⁵⁷Ca in the f7/2–p3/2–p1/2–f5/2 shell model with a surface delta force, spin 9/2

⁵⁷Ca is modelled as 17 neutrons outside an inert ⁴⁰Ca core, in the finite basis of the orbits 0f7/2, 1p3/2, 1p1/2 and 0f5/2 at ε = 0, 2.1, 4 and 6.5 MeV. They interact only through the surface delta force −4πA δ(Ω₁₂), with all radial integrals set to 1 and A = 0.5 MeV. Bound E, the lowest of the 23 levels with spin I = 9/2.

Bounds are rounded outwards (lower ones down, upper ones up). Gaps come from the printed numbers.

Some diagonal elements of the interaction V, in MeV:
p3/2–p3/2, J = 0, 2: −1.00, −0.20
p3/2–p1/2, J = 1, 2: 0, −0.40
p3/2–f5/2, J = 1…4: 0, −0.17, 0, −0.57
p1/2–p1/2, J = 0: −0.50
p1/2–f5/2, J = 2, 3: −0.60, 0
f5/2–f5/2, J = 0, 2, 4: −1.50, −0.34, −0.14
Between J = 0 pairs in f7/2, p3/2, p1/2, f5/2, V ≈ [−2.00, −1.41, −1.00, −1.73; −1.41, −1.00, −0.71, −1.22; −1.00, −0.71, −0.50, −0.87; −1.73, −1.22, −0.87, −1.50].

Average over all determinants of (f7/2)⁸ (p3/2)⁴ (p1/2)² (f5/2)³. Pair counts times means of the unrounded V are 28·(−0.2857) for f7/2–f7/2, 32·(−0.2500) for f7/2–p3/2, 16·(−0.2500) for f7/2–p1/2, 24·(−0.2500) for f7/2–f5/2, 6·(−0.3333) for p3/2–p3/2, 8·(−0.2500) for p3/2–p1/2, 12·(−0.2500) for p3/2–f5/2, 1·(−0.5000) for p1/2–p1/2, 6·(−0.2500) for p1/2–f5/2 and 3·(−0.3000) for f5/2–f5/2. With Σε = 35.9, this centroid, taken without regard to spin, is 0.00.

H is the sum over 136 pairs of V + (ε₁ + ε₂)/16, whose lowest eigenvalues are at least −4.677 (J = 0), −3.010 (J = 2), −1.649 (J = 4) and −0.504 (J = 6). So E ≥ 136·(−4.677) ≥ −636.08. By Sasaki's bound one pair state holds at most (17 − 1)/2 = 8 pairs, so filling the multiplets gives E ≥ 8·(−4.677) + 40·(−3.010) + 72·(−1.649) + 16·(−0.504) ≥ −284.61.

Minimizing ⟨H⟩ over two-body density matrices that obey necessary conditions gives a lower bound. Coupled to good angular momentum, the matrix has 94 entries, with ⟨I²⟩ = 99/4 (which fixes the spin only on average). D, Q and G require ⟨O†O⟩ ≥ 0 for O = aa, a†a† and a†a, and T1 and T2 require ⟨O†O + OO†⟩ ≥ 0 for a†a†a† and a†a†a, in blocks labelled by the rank of O. Where a row's optimum clearly violates a block not yet imposed, one is named.
conditions | blocks, largest size | E ≥ | gap | violated eigenvalue | time
D | 7, 8 | −363.510 | 7273% | G(1): −15 | 20 ms
DQ | 14, 8 | −1.100 | 25% | G(3): −0.045 | 40 ms
DG | 15, 13 | −1.997 | 43% | Q(0): −0.34 | 60 ms
DQG | 22, 13 | −0.548 | 14% | T2(1/2): −0.33 | 80 ms
+T1 | 31, 28 | −0.075 | 4.3% | T2(1/2): −0.044 | 0.2 s
+T2 | 41, 89 | 0.059 | 1.6% | – | 2 s
From above, diagonalization (53 states, 20 ms) gives 0.141. So 0.059 ≤ E ≤ 0.141 MeV, with the lower bound from the +T2 row, whose own certificate isn't printed. Gaps to that upper bound are shares of 5.00 MeV, the depth of V's lowest eigenvalue.

In the trial state, the DQG certificate's squares make up its gap of 0.689 MeV (G 92%, Q 8%). Of its 8 G blocks, these matter most. Listed, from unrounded values, are the lowest eigenvalue at the DQ optimum, the MeV lost if the block is dropped, its squares' value in the trial state, and the main transitions in its leading square.
block | eigenvalue | loss | value | transitions
(3) | −0.05 | 0.14 | 0.57 | 38% p1/2→f7/2, 16% p3/2→f7/2, 15% f7/2→f7/2
(1) | −0.03 | 0.084 | 0.04 | 50% f5/2→f7/2, 13% f7/2→f7/2, 12% p3/2→p3/2
(2) | −0.02 | 0.010 | 0.02 | 37% f5/2→f7/2, 27% p3/2→f7/2, 13% f7/2→p3/2

The orbits' occupations (uncertified), and the number of pairs in the fullest J = 0 state:
optimum | f7/2 | p3/2 | p1/2 | f5/2 | pairs
DQ | 7.93 | 3.87 | 1.94 | 3.27 | 1.14
DQG | 7.95 | 3.94 | 1.96 | 3.15 | 1.07
+T1 | 7.92 | 3.92 | 1.95 | 3.21 | 1.02
+T2 | 7.98 | 3.96 | 1.98 | 3.08 | 1.00
diagonalization | 7.98 | 3.97 | 1.99 | 3.05 | 1.00

With ⟨H⟩ ≤ 0.15 added, the last rung proves that the lowest state has, on average, 7.90 to 8.00 nucleons in f7/2, 3.89 to 4.00 in p3/2, 1.92 to 2.00 in p1/2 and 3.01 to 3.20 in f5/2.